Onsager's bound for 80 line charges in a round harmonic trap

80 classical line charges (or point vortices) move in a plane: 20 of kind A (charge q = 2, stiffness s = 1), 20 of kind B (charge q = 1, stiffness s = 2), 20 of kind C (charge q = 1, stiffness s = 3) and 20 of kind D (charge q = 3, stiffness s = 6). A pair at distance r has the energy −qq′ ln r, and the trap gives each particle qsρ²/2, where ρ is its distance from the centre. Enclose the lowest energy E₀.

Bounds are rounded outwards (lower ones down, upper ones up). Percentage gaps come from the printed bounds.

Onsager's idea is to smear each charge over a disc of radius a. By Newton's theorem that can only lower the repulsions, and it adds the self-energy q²(1/8 − ½ ln a). The result is a charged fluid, whose energy is convex in its density, so it can't lie below the fluid's equilibrium.

The fluid. A layer that encloses the charge y balances at ρ² = y/s, and adds (y/2)(1 − ln(y/s)) per unit charge, whose integral is y²(3/8 − ¼ ln(y/s)). Stiffer kinds lie inside, with empty gaps between them.
kind | y | ρ | energy
D | 0 to 60 | 0 to 3.162 | −722.327
C | 60 to 80 | 4.472 to 5.164 | −1507.304
B | 80 to 100 | 6.325 to 7.071 | −2527.850
A | 100 to 140 | 10 to 11.832 | −9101.122
The total is −13858.603.

Smearing also raises a particle's trap energy by (1/4)qsa². The two costs are least at a² = q/s, when the disc has the fluid's density, and then total q²(3/8 − ½ ln a). The table uses the unrounded a.
kind | a | cost each | cost in all
A | 1.4142 | 0.80685 | 16.137
B | 0.7071 | 0.54829 | 10.966
C | 0.5774 | 0.64965 | 12.993
D | 0.7071 | 4.93458 | 98.692
Subtracting 138.788 gives E₀ ≥ −13997.40.

The best of 300 numerical descents gives −13997.40 ≤ E₀ ≤ −13990.17. Its particles lie at these ρ:
kind | fluid | crystal | 2a | median distance to the nearest particle of any kind
A | 10.00–11.83 | 20 at 10.91 | 2.83 | 3.41
B | 6.32–7.07 | 20 at 6.69 | 1.41 | 2.07
C | 4.47–5.16 | 20 at 4.81–4.82 | 1.15 | 1.50
D | 0.00–3.16 | 1 at 0.002, 6 at 1.33, 13 at 2.49–2.61 | 1.41 | 1.21

Overlapping discs account for 2.1% of the gap (uncertified, from unrounded values): 35 DD pairs within 1.41, the closest at 1.19. The rest is the smeared crystal's energy above the fluid's. Relative to Σq² = 300, the gap is 2.4%. Other shapes, each at its best size, do no better:
smearing | lower bound | gap
hollow rings | −14011.9 | 7.2%
Gaussian clouds | −14003.2 | 4.3%
discs of one radius, 0.775 | −14009.5 | 6.4%